The one-dimensional soft-Coulomb model of [H–He–H–H]²⁺

Three electrons on a continuous line repel by w(r) = 1/√(r² + 1), in atomic units. Fixed nuclei of charges 1, 2, 1 and 1 at x = −6, −2, 2 and 6 attract each with v(x) = −1/√((x + 6)² + 1) − 2/√((x + 2)² + 1) − 1/√((x − 2)² + 1) − 1/√((x − 6)² + 1). E is the lowest doublet, and E′ the lowest quartet. Nuclear repulsion is not included.

Bounds, including those on v, orbital energies and Onsager's cost, are rounded outwards (lower ones down, upper ones up). Gaps and the percentage recovered come from the printed numbers.

Cutting the line at ±13 with Neumann conditions can only lower E, and v ≥ −0.442 outside. With one, two or three electrons out there, their repulsion dropped and the rest bounded as below, the energy is at least −3.549 − 0.442 = −3.991, −2.117 − 2 × 0.442 = −3.001 or −3 × 0.442 = −1.326. So a lower bound for |x| < 13 holds on the whole line, up to −3.991.

At the nuclei, v(−6) = −1 − 2/√17 − 1/√65 − 1/√145 = −1.692, v(−2) = −1/√17 − 2 − 1/√17 − 1/√65 = −2.609, v(2) = −1/√65 − 2/√17 − 1 − 1/√17 = −1.852 and v(6) = −1/√145 − 2/√65 − 1/√17 − 1 = −1.574. Inside the cuts, orbitals 1 to 5 have energies of at least −2.117, −1.607, −1.469, −1.313, −1.215. Dropping w gives E ≥ −2 × 2.117 − 1.607 = −5.841.

Onsager: w is positive definite, so the three electrons with countercharges 0.4, 1.3, 0.6 and 0.4 at −6, −2, 2 and 6 have energy ≥ 0, self-terms included. In place of their repulsion, v becomes −0.6/√((x + 6)² + 1) − 0.7/√((x + 2)² + 1) − 0.4/√((x − 2)² + 1) − 0.6/√((x − 6)² + 1), at a cost of ½(3 + 0.4² + 1.3² + 0.6² + 0.4²)w(0) + 1.54w(4) + 0.76w(8) + 0.16w(12) ≤ 3.167. The new levels inside the cuts give E ≥ −2 × 0.796 − 0.669 − 3.167 = −5.428, recovering 34% of w's effect (about 1.22).

A preliminary trial state gives E ≤ −4.61. Bazley's inequality w ≥ P[P(w + c)⁻¹P]⁻¹P − c holds for any projection P and shift c > 0. If P keeps the orbital products with energy under the cutoff −4.61 + 3c, all others stay at or above −4.61, and a finite matrix gives the bound. Projected singly, the pairs in the orbitals (1,1,2), even or odd under exchange, would trade means for harmonic means:
pair | number | ⟨w⟩ | 1/⟨1/(w + 0.02)⟩ − 0.02
(1,1) even | 1 | 0.741 | 0.667
(1,2) odd | 1.5 | 0.381 − 0.043 ≈ 0.338 | 0.289
(1,2) even | 0.5 | 0.381 + 0.043 ≈ 0.424 | 0.325
First order is about −5.841 + 0.741 + 1.5 × 0.338 + 0.5 × 0.424 ≈ −4.381. The cutoff −4.55 keeps 30 doublets and gives −4.644. The best trial state's main configurations in the first eight orbitals have these uncertified weights.
orbitals | energy | in that matrix's lowest state | in the best trial state
(1,1,2) | −2 × 2.117 − 1.607 = −5.841 | 0.4392 | 0.4211
(1,1,4) | −2 × 2.117 − 1.313 = −5.547 | 0.3043 | 0.2986
(1,1,3) | −2 × 2.117 − 1.469 = −5.703 | 0.1371 | 0.1314
(1,2,3) | −2.117 − 1.607 − 1.469 = −5.193 | 0.0488 | 0.0552
(1,1,5) | −2 × 2.117 − 1.215 = −5.449 | 0.0319 | 0.0311
(1,3,4) | −2.117 − 1.469 − 1.313 = −4.899 | 0.0199 | 0.0266
(1,2,4) | −2.117 − 1.607 − 1.313 = −5.037 | 0.0048 | 0.0074
all others | – | 0.0140 | 0.0286

Rayleigh–Ritz with walls at ±13 gives upper bounds, and gaps are relative to w's effect, 1.22.
c | cutoff | Neumann states | lower | upper | gap | time
0.02 | −4.55 | 30 | −4.644 | −4.605 | 3.2% | 50 ms
0.2 | −4.01 | 80 | −4.627 | −4.615 | 0.98% | 70 ms
0.5 | −3.11 | 274 | −4.6217 | −4.6184 | 0.27% | 0.10 s
1 | −1.61 | 988 | −4.62002 | −4.61925 | 0.063% | 0.70 s
So −4.62002 ≤ E ≤ −4.61925. The trial state has ⟨Σw⟩ ≈ 1.00 and largest natural occupations 1.961, 0.995, 0.029, 0.010, with 0.18, 1.77, 0.62 and 0.43 electrons nearest to x = −6, −2, 2 and 6.

The same method encloses the other state.
state | bound without w (inside the cuts) | main orbitals and weight | lower | upper | minus E
lowest quartet | −5.193 | (1,2,3), 67% | −4.438166 | −4.438124 | [0.181084, 0.181896]

Moving the four nuclei gives:
spacings | nuclear repulsion | that plus E | E′ − E
3, 3, 3 | 5w(3) + 3w(6) + w(9) = 2.1848 | [−3.0176, −3.0160] | [0.25727, 0.25933]
3.5, 3.5, 3.5 | 5w(3.5) + 3w(7) + w(10.5) = 1.8927 | [−2.9855, −2.9839] | [0.21280, 0.21472]
4, 4, 4 | 5w(4) + 3w(8) + w(12) = 1.667828 | [−2.95220, −2.95142] | [0.181084, 0.181896]
4.5, 4.5, 4.5 | 5w(4.5) + 3w(9) + w(13.5) = 1.4898 | [−2.9256, −2.9236] | [0.15659, 0.15867]
5.5, 5.5, 5.5 | 5w(5.5) + 3w(11) + w(16.5) = 1.2265 | [−2.8927, −2.8885] | [0.12600, 0.13025]
The total rises at each step outwards.